⁵⁰V in the s1/2–d3/2–f7/2 shell model with a Gaussian force, spin 5

⁵⁰V is modelled as nine protons and 13 neutrons outside an inert ²⁸Si core, in the finite basis of the orbits 1s1/2, 0d3/2 and 0f7/2 at ε = 0, 1.3 and 3.6 MeV. They interact only through the force v exp(−r₁₂²/(0.8 b)²), for oscillator orbitals of length b, with v = −48, −32, 0 and 0 MeV in triplet-even, singlet-even, triplet-odd and singlet-odd states. Bound E, the lowest of the 386 levels with spin I = 5 and either parity.

Bounds are rounded outwards (lower ones down, upper ones up). Gaps come from the printed numbers, and each set of other percentages is rounded to sum to 100%, counting any unlisted rest.

Some diagonal elements of the interaction V, in MeV:
d3/2–d3/2, J = 0…3: −1.25, −1.37, −0.33, −1.87
d3/2–f7/2, J = 2…5: −2.58, −1.20, −0.76, −1.77 (T = 0) and −0.02, −0.23, −0.02, −0.98 (T = 1)
f7/2–f7/2, J = 0…7: −1.53, −1.30, −0.52, −0.82, −0.27, −0.81, −0.18, −1.86
Between J = 0 pairs in s1/2, d3/2, f7/2, V ≈ [−1.65, −0.49, −0.64; −0.49, −1.25, −1.21; −0.64, −1.21, −1.53].

Average over all determinants of protons (s1/2)² (d3/2)⁴ (f7/2)³, neutrons (s1/2)² (d3/2)⁴ (f7/2)⁷. Pair counts times means of the unrounded V, isospin 0 then 1, are 3·(−2.4696) + 3·(−1.6464) for s1/2–s1/2, 8·(−1.5622) + 24·(−0.3472) for s1/2–d3/2, 10·(−1.2513) + 30·(−0.2781) for s1/2–f7/2, 10·(−1.7220) + 18·(−0.4838) for d3/2–d3/2, 20·(−1.4889) + 60·(−0.3932) for d3/2–f7/2 and 11.8125·(−1.2878) + 33.1875·(−0.3160) for f7/2–f7/2. With Σε = 46.4, this centroid, taken without regard to spin, is −112.63.

H is the sum over 231 pairs of V + (ε₁ + ε₂)/21, whose lowest eigenvalues, with their (J, T), are at least −3.342 (1⁺, 0), −2.891 (0⁺, 1), −2.366 (1⁺, 0) and −2.346 (2⁻, 0). So E ≥ 231·(−3.342) ≥ −772.01.

Minimizing ⟨H⟩ over two-body density matrices that obey necessary conditions gives a lower bound. Coupled to good angular momentum, the matrix has 47 entries, with ⟨I²⟩ = 30 (which fixes the spin only on average) and ⟨T²⟩ ≥ 6. D, Q and G require ⟨O†O⟩ ≥ 0 for O = aa, a†a† and a†a, and T1 and T2 require ⟨O†O + OO†⟩ ≥ 0 for a†a†a† and a†a†a, in blocks labelled by the rank, parity and isospin of O. Where a row's optimum clearly violates a block not yet imposed, one is named. The last row gives up isospin averaging, to fix exactly Z = 9 valence protons.
conditions | blocks, largest size | E ≥ | gap | violated eigenvalue | time
D | 18, 4 | −570.95 | 28908% | G(1⁺, 0): −43 | 30 ms
DQ | 36, 4 | −127.53 | 843% | G(3⁺, 0): −0.52 | 40 ms
DG | 42, 5 | −120.70 | 411% | Q(1⁺, 0): −0.17 | 60 ms
DQG | 60, 5 | −117.60 | 215% | T2(9/2⁻, 1/2): −0.11 | 70 ms
+T1 | 93, 13 | −117.60 | 215% | T2(9/2⁻, 1/2): −0.11 | 0.2 s
+T2 | 132, 38 | −116.20 | 126% | – | 0.6 s
+sharp Z | 144, 76 | −115.33 | 71% | – | 6 s
From above, diagonalization in the better parity sector (666 states, 0.7 s) gives −114.21. So −115.33 ≤ E ≤ −114.21 MeV, with the lower bound from the +sharp Z row, whose own certificate isn't printed. Gaps to that upper bound are shares of 1.58 MeV, the trial state's gain below the centroid.

In the trial state, the DQG certificate's squares make up its gap of 3.39 MeV (G 60%, Q 40%). Of its 24 G blocks, these matter most. Listed, from unrounded values, are the lowest eigenvalue at the DQ optimum, the MeV lost if the block is dropped, its squares' value in the trial state, and the main transitions in its leading square.
block | eigenvalue | loss | value | transitions
(3⁺, 0) | −0.52 | 0.88 | 0.27 | 83% f7/2→f7/2, 17% d3/2→d3/2
(5⁺, 0) | −0.37 | 0.60 | 0.44 | 100% f7/2→f7/2
(7⁺, 0) | −0.31 | 0.30 | 0.95 | 100% f7/2→f7/2
(1⁺, 0) | −0.35 | 0.23 | 0.03 | 96% d3/2→d3/2
(2⁻, 0) | −0.33 | 0.11 | 0.09 | 96% f7/2→d3/2, 4% d3/2→f7/2
(3⁻, 0) | −0.33 | 0.097 | 0.13 | 70% f7/2→s1/2, 25% f7/2→d3/2
(1⁺, 1) | −0.13 | 0.015 | 0.06 | 44% d3/2→s1/2, 31% d3/2→d3/2, 23% s1/2→d3/2
(5⁻, 0) | −0.33 | 0.012 | 0.06 | 93% f7/2→d3/2, 7% d3/2→f7/2

The orbits' occupations (uncertified), and the number of pairs in the fullest J = 0 isotriplet:
optimum | s1/2 | d3/2 | f7/2 | pairs
DQ | 3.66 | 7.31 | 11.04 | 9.22
DQG | 3.95 | 7.84 | 10.21 | 3.38
+T1 | 3.95 | 7.84 | 10.21 | 3.38
+T2 | 3.97 | 7.85 | 10.18 | 3.07
diagonalization | 3.99 | 7.95 | 10.06 | 3.00

The lowest level of each of these spins, with the same H, has these two lower bounds and upper bound:
I | DQG | +T2, proton number fixed exactly | E ≤
0 | −117.81 | −114.44 | −111.43
1 | −117.80 | −114.90 | −113.34
2 | −117.78 | −115.19 | −113.97
3 | −117.74 | −115.36 | −114.12
4 | −117.68 | −115.40 | −114.36
5 | −117.60 | −115.33 | −114.21
6 | −117.51 | −115.16 | −114.61
These figures can't order I = 1, 2, 3, 4 or 5 against I = 6. Above the I = 6 level, I = 0 lies at 0.17 to 3.73 MeV.